Two-electron density-matrix bounds for triplet OsH₂, (6e, 8o)

The model geometry, chosen for the triplet, is C2v, with these bond lengths in Å: each Os–H 1.60. Angle: H1–Os–H2 105°. H is the Coulomb Hamiltonian of 6 electrons in the 8 natural orbitals of a ³A₂ CASSCF/def2-SVP (core potential on Os) solution, with 6 inner orbitals (3 a₁, 1 b₁, 2 b₂) kept full. This finite model is defined by its integrals in double precision, and its lower bounds say nothing about the continuum.

Orbitals (C2v labels; main atomic weights; outer means beyond the valence shells):
1 (a₁): on Os; Os 5d 68%, Os 6s 23%
2 (b₁), 3 (a₂), 4 (a₁): Os 5d
5 (b₁): outer Os p
6 (a₁), 7 (b₁), 8 (b₂): outer Os f

The determinant Φ with occupations |22110000⟩ and unpaired spins up lies at −90.9182 hartree. E is H's lowest triplet eigenvalue, in millihartree (mEh) from there, and −E will be called the correlation energy. How closely does each positivity condition bound E, and what does it forbid?

Energy bounds are rounded outwards (lower ones down, upper ones up). The gaps and percentages that follow come from the printed numbers, and are rounded down where marked ≥.

⟨H⟩ is linear in the one- and two-electron density matrices (the moments), so its minimum under conditions that every state obeys is a lower bound, here certified in interval arithmetic. The minimizing moments are called the optimum. With annihilators a, occupations n = a†a and their total N, ⟨B†B⟩ ≥ 0 for any linear combination B of monomials aa (D), a†a† (Q) or a†a (G). For aaa (T1) or a†aa (T2), the three-electron terms cancel in ⟨B†B + BB†⟩ ≥ 0. With S_z = S = 1, the sum rules are ⟨X(N↑ − 4)⟩ = ⟨X(N↓ − 2)⟩ = ⟨XS₊⟩ = 0 for X = 1 or a†a. They fix 6 ↑↑, 8 ↑↓ and 1 ↓↓ electron pairs, and 6, 24 and 15 hole pairs. The 840 distinct moments fill blocks of these sizes.
operators | A₁ | A₂ | B₁ | B₂
D, Q, ΔS_z = 0 | 20 | 12 | 20 | 12
D, Q, ΔS_z = ±1 | 6 | 6 | 10 | 6
G, ΔS_z = 0 | 40 | 24 | 40 | 24
G, ΔS_z = ±1 | 20 | 12 | 20 | 12
T1, ΔS_z = ±1/2 | 60 | 52 | 60 | 52
T1, ΔS_z = ±3/2 | 13 | 15 | 13 | 15
T2, ΔS_z = ±1/2 | 204 | 164 | 204 | 164
T2, ΔS_z = ±3/2 | 60 | 52 | 60 | 52

H couples Φ by V = 124 mEh to a function with occupations |11111100⟩ that lies Δ = 2012 above it, so those two alone reach about Δ/2 − √(V² + Δ²/4) = −7.6. Full CI (384 ³A₂ functions) gives a state Ψ with the leading weights |22110000⟩ 0.985, |11111100⟩ 0.0032, |21100110⟩ 0.0013, |02112000⟩ 0.0013, |12011001⟩ 0.0013, |20110200⟩ 0.0013 and occupations 1.989, 1.988, 0.997, 0.996, 0.011, 0.010, 0.005, 0.003. Ψ proves E ≤ −36.3128 and is numerically exact, so a lower bound's gap to that is its own slack. Among cheaper upper bounds, CISD (81 functions) gives −35.95, CISDT (226 functions) gives −35.97 and CISDTQ (350 functions) gives −36.3122, with excitations counted by orbital occupations.

In the ladder, Pauli caps each spin orbital at one electron. An eigenvalue is the least value of a condition's mean square over B with coefficients of norm 1, and the last column has those below −10⁻⁵ of the next two conditions, at each optimum.
conditions | E ≥ | gap | gap over −E | seconds | eigenvalues
D | −424 | 387.6872 | 1068% | 0.5 | Q −1.1, G −3.8
D+Pauli | −410 | 373.6872 | 1029% | 0.4 | Q −0.97, G −3.1
DQ | −167.5 | 131.1872 | 361% | 0.6 | G −0.34, T1 −0.070
DG | −39.27 | 2.9572 | 8.1% | 0.9 | Q −0.0036, T1 −0.0036
DQG | −39.01 | 2.6972 | 7.4% | 1 | T1 −0.0013, T2 −0.0021
DQG+T1 | −37.516 | 1.2032 | 3.3% | 1.9 | T2 −0.00094
DQG+T2 | −36.3434 | 0.0306 | 0.084% | 12 | –
DQG+T1+T2 | −36.3433 | 0.0305 | 0.084% | 13 | –

D alone lets orbital 1 [on Os] hold 2.44 electrons, and Pauli closes 3.6% of the D gap.

The D+Pauli optimum violates Q, for example on orbitals 2, 3 [Os 5d]. For B = a†₂↑a†₃↑, B†B = (1−n₂↑)(1−n₃↑) = 1 − n₂↑ − n₃↑ + n₂↑n₃↑ has the rounded mean 0.000 in Ψ, but −0.968 in that optimum. In all, Q closes 65% of the D+Pauli gap. Imposing this inequality alone gives E ≥ −402, or 3.3% of the gain from Q. All of Q on these 2 orbitals gives E ≥ −375, or 14% of that gain.

The DQ optimum violates G, for example on orbitals 3, 4 [Os 5d]. For B = a†₃↑a₄↓, B†B = (1−n₃↑)n₄↓ = n₄↓ − n₃↑n₄↓ has the rounded mean 0.000 in Ψ, but −0.017 in that optimum. In all, G closes 98% of the DQ gap. Imposing this inequality alone gives E ≥ −167.3, or 0.2% of the gain from G. All of G on these 2 orbitals gives E ≥ −166.1, or 1.1% of that gain.

The DG optimum violates Q, for example on orbitals 1 [on Os], 2 [Os 5d], 5 [outer Os p] and 6 [outer Os f]. Take B₁ = a†₆↑a†₆↓, B₂ = a†₅↑a†₅↓, B₃ = a†₁↑a†₁↓ and B₄ = a†₂↑a†₂↓.
rounded mean of | Ψ | DG
B₁†B₁ = (1−n₆↑)(1−n₆↓) = 1 − n₆↑ − n₆↓ + n₆↑n₆↓ | 0.9915 | 0.9918
B₂†B₂ = (1−n₅↑)(1−n₅↓) = 1 − n₅↑ − n₅↓ + n₅↑n₅↓ | 0.9910 | 0.9905
B₃†B₃ = (1−n₁↑)(1−n₁↓) = 1 − n₁↑ − n₁↓ + n₁↑n₁↓ | 0.0020 | 0.0025
B₄†B₄ = (1−n₂↑)(1−n₂↓) = 1 − n₂↑ − n₂↓ + n₂↑n₂↓ | 0.0028 | 0.0020
B₁†B₂ = a₆↓a₆↑a†₅↑a†₅↓ = a†₅↑a†₅↓a₆↓a₆↑ | 0.0019 | 0.0023
B₁†B₃ = a₆↓a₆↑a†₁↑a†₁↓ = a†₁↑a†₁↓a₆↓a₆↑ | −0.0212 | −0.0237
B₁†B₄ = a₆↓a₆↑a†₂↑a†₂↓ = a†₂↑a†₂↓a₆↓a₆↑ | −0.0355 | −0.0358
B₂†B₃ = a₅↓a₅↑a†₁↑a†₁↓ = a†₁↑a†₁↓a₅↓a₅↑ | −0.0363 | −0.0407
B₂†B₄ = a₅↓a₅↑a†₂↑a†₂↓ = a†₂↑a†₂↓a₅↓a₅↑ | −0.0244 | −0.0231
B₃†B₄ = a₁↓a₁↑a†₂↑a†₂↓ = a†₂↑a†₂↓a₁↓a₁↑ | 0.0019 | −0.0005
For B = B₁ + B₂ + 12B₃ + 12B₄, the last column gives ⟨B†B⟩ = 0.9918 + 0.9905 + 144×0.0025 + 144×0.0020 + 2×0.0023 − 24×0.0237 − 24×0.0358 − 24×0.0407 − 24×0.0231 − 288×0.0005 = −0.4683, against 0.4071 in Ψ. In all, Q closes 8.8% of the DG gap. Imposing this 4×4 block alone gives E ≥ −39.20, or 27% of the gain from Q. All of Q on these 4 orbitals gives E ≥ −39.19, or 31% of that gain.

The DQG optimum violates T1, for example on orbitals 1 [on Os], 2 [Os 5d], 5 [outer Os p] and 6, 7 [outer Os f]. Take B₁ = a₇↑a₅↑a₁↑ and B₂ = a₆↑a₅↑a₂↑ (braces are anticommutators).
rounded mean of | Ψ | DQG
{B₁†, B₁} = n₁↑n₅↑n₇↑ + (1−n₁↑)(1−n₅↑)(1−n₇↑) = 1 − n₁↑ − n₅↑ − n₇↑ + n₁↑n₅↑ + n₁↑n₇↑ + n₅↑n₇↑ | 0.0012 | 0.0009
{B₂†, B₂} = n₂↑n₅↑n₆↑ + (1−n₂↑)(1−n₅↑)(1−n₆↑) | 0.0009 | 0.0002
{B₁†, B₂} = [n₅↑ + (1−n₅↑)]a†₁↑a†₇↑a₆↑a₂↑ = a†₁↑a†₇↑a₆↑a₂↑ | 0.0009 | 0.0011
In the last column the cross term's size exceeds the Cauchy–Schwarz limit √(0.0009×0.0002) = 0.0004. For B = B₁ − B₂, ⟨B†B + BB†⟩ = 0.0009 + 0.0002 − 2×0.0011 = −0.0011, against 0.0003 in Ψ. In all, T1 closes 55% of the DQG gap. Imposing this 2×2 block alone gives E ≥ −38.96, or 3.3% of the gain from T1. All of T1 on these 5 orbitals gives E ≥ −38.80, or 14% of that gain.

The DQG optimum violates T2, for example on orbitals 2, 3, 4 [Os 5d] and 7, 8 [outer Os f]. Take B₁ = a†₃↑a₄↑a₂↑ and B₂ = a†₈↑a₇↑a₂↑.
rounded mean of | Ψ | DQG
{B₁†, B₁} = n₂↑(1−n₃↑)n₄↑ + (1−n₂↑)n₃↑(1−n₄↑) = n₃↑ − n₂↑n₃↑ + n₂↑n₄↑ − n₃↑n₄↑ | 0.0028 | 0.0042
{B₂†, B₂} = n₂↑n₇↑(1−n₈↑) + (1−n₂↑)(1−n₇↑)n₈↑ | 0.0018 | 0.0009
{B₁†, B₂} = [n₂↑ + (1−n₂↑)]a†₄↑a†₈↑a₇↑a₃↑ = a†₄↑a†₈↑a₇↑a₃↑ | 0.0021 | 0.0024
In the last column the cross term's size exceeds the Cauchy–Schwarz limit √(0.0042×0.0009) = 0.0019. For B = B₁ − 2B₂, ⟨B†B + BB†⟩ = 0.0042 + 4×0.0009 − 4×0.0024 = −0.0018, against 0.0016 in Ψ. In all, T2 closes 99% of the DQG gap. Imposing this 2×2 block alone gains next to nothing. All of T2 on these 5 orbitals gives E ≥ −38.86, or 5.6% of the gain from T2.

The DQG+T1 optimum violates T2, for example on orbitals 3 [Os 5d] and 8 [outer Os f]. For B = a†₈↓a₈↑a₃↓, {B†, B} = n₃↓n₈↑(1−n₈↓) + (1−n₃↓)(1−n₈↑)n₈↓ = n₈↓ + n₃↓n₈↑ − n₃↓n₈↓ − n₈↑n₈↓ has the mean 0.00003 in Ψ, but −0.00016 in that optimum. In all, T2 closes 97% of the DQG+T1 gap. Imposing this inequality alone gives E ≥ −37.514, or 0.2% of the gain from T2. All of T2 on these 2 orbitals gives E ≥ −37.504, or 1.0% of that gain.

The optima's moments, here and above, are uncertified. In this selection, n with no arrow counts both spins, and S is an orbital's spin.
rounded mean of | Ψ | DQG+T1+T2 | DQG+T1 | DQG | DQ
n₁ | 1.989 | 1.989 | 1.987 | 1.985 | 1.755
n₂ | 1.988 | 1.987 | 1.897 | 1.847 | 1.926
n₃ | 0.997 | 0.997 | 0.998 | 0.998 | 1.000
n₄ | 0.996 | 0.996 | 1.087 | 1.137 | 1.170
n₅ | 0.011 | 0.011 | 0.012 | 0.013 | 0.045
n₆ | 0.010 | 0.010 | 0.010 | 0.010 | 0.044
n₇ | 0.005 | 0.005 | 0.005 | 0.006 | 0.033
n₈ | 0.003 | 0.003 | 0.004 | 0.004 | 0.026
a†₅↑a†₅↓a₁↓a₁↑ | −0.036 | −0.036 | −0.036 | −0.039 | −0.092
a†₆↑a†₆↓a₂↓a₂↑ | −0.035 | −0.035 | −0.033 | −0.034 | −0.125
a†₅↑a†₅↓a₂↓a₂↑ | −0.024 | −0.024 | −0.022 | −0.018 | −0.044
S₃·S₄ | 0.248 | 0.248 | 0.225 | 0.213 | 0.175

So −36.3433 ≤ E ≤ −36.3128. CISD provably holds at least 35.95/39.01 ≥ 92.1% of the correlation energy by DQG, and 35.95/36.3433 ≥ 98.9% by DQG+T1+T2.